Sum-rule bounds on the Van Vleck susceptibility of BeCl⁺

BeCl⁺ has a bond of 1.73 Å, with z pointing from Be to Cl. Ĥ is the Coulomb Hamiltonian of 8 electrons (12 more are frozen) in 8 orbitals: 5σ² 6σ² 2π⁴ of Hartree–Fock (RHF) in aug-cc-pVDZ, and the 4 virtual combinations spanning their coupled response to a magnetic field along x. Its rounded integrals define a finite-basis problem, not the continuum one. Energies are in Eh, with totals counted from E(RHF) = −473.859 Eh. The Fock levels are 5σ −1.327 (81% on Cl), 6σ −0.791 (88% on Cl), 2π −0.704 (90% on Cl), v₁ −0.073, v₂ 0.115, v₃ 0.405 and v₄ 0.415. Percentages are uncertified weights of orbitals on atoms and, below, of vectors in excitations i → a of the RHF determinant (only the largest are listed).

ψ is the lowest of 480 ¹A₁ states (in C₂v). An excited state n, at ω above it, has strength s = |⟨n|L_x|ψ⟩|², with the electrons' angular momentum taken about the centre of nuclear charge. Bound ξ_xx = ½Σs/ω in atomic units, from the sums m_k = Σsωᵏ, which are expectation values in ψ, and a sharp floor under ω. Bounds are rounded outwards. Widths are taken from the printed bounds; other table entries, intermediate steps and diagnostics use unrounded values.

L_x takes ψ into 444 excited ¹B₂ states, as 45% 6σ → v₁, 30% 2π → v₂ and 15% 2π → v₄. The lowest (94% 6σ → v₁) has ω ≥ Δ = 0.423. Both ψ and Δ come from an untimed diagonalization, and are then verified. The sums are m₀ = 1.05629, m₁ = 0.675975, m₂ = 0.500530 and m₃ = 0.440009. Putting every ω at Δ gives Unsöld's ξ_xx ≤ ½m₀/Δ = 0.52815/0.423 ≈ 1.25. The mean is a₁ = m₁/m₀ = 0.63995, so by convexity ξ_xx ≥ 0.52815/0.63995 ≈ 0.825. With the variance b₁² = m₂/m₀ − a₁² ≈ 0.06432, the worst case is a 2×2 matrix with elements a₁, b₁ and a* that has one level at Δ. That needs a* = 0.423 + 0.06432/(0.63995 − 0.423) ≈ 0.7195, so ξ_xx ≤ 0.52815/(0.63995 − 0.06432/0.7195) ≈ 0.960. From m₃ the true element is a₂ ≈ 1.122, and 0.52815/(0.63995 − 0.06432/1.122) ≈ 0.906 is a lower bound again. In general the sums through m_2k fix k Lanczos steps, and ξ_xx = ½m₀/(a₁ − b₁²/(a₂ − b₂²/…)). As the derivatives of 1/ω alternate in sign, this is too low when cut off after a_k (Gauss), and too high when closed by the a* that puts a pole at Δ (Radau):
k | a_k | b_k | a* | ξ_xx ≥ | ≤ | width/middle
1 | 0.6400 | 0.2536 | 0.7195 | 0.825 | 0.960 | 15%
2 | 1.122 | 0.4991 | 1.042 | 0.906 | 0.932 | 2.8%
3 | 1.660 | 0.7710 | 1.384 | 0.9204 | 0.9266 | 0.67%
4 | 2.058 | 0.7799 | 1.325 | 0.9240 | 0.9255 | 0.16%
5 | 2.520 | 1.129 | 1.490 | 0.92468 | 0.92510 | 0.045%
6 | 2.244 | 1.195 | 2.317 | 0.92491 | 0.92505 | 0.015%

The 6 steps take 0.5 ms. At k = 2, Gauss puts the rounded strengths 0.892 at 0.531 and 0.164 at 1.231, and Radau 0.479 at 0.423, 0.539 at 0.762 and 0.039 at 1.619. The uncertified spectrum's main lines are 0.336 at 0.423 (94% 6σ → v₁), 0.357 at 0.551 (93% 2π → v₂) and 0.221 at 0.812 (74% 2π → v₄). Radau's pole at Δ gives 61% of its bound, and the real level 43% of ξ_xx. The upper side has 25% of the unrounded slack.

For comparison, coupled Hartree–Fock with all electrons and all of aug-cc-pVDZ gives ξ_xx = 1.72 (uncertified).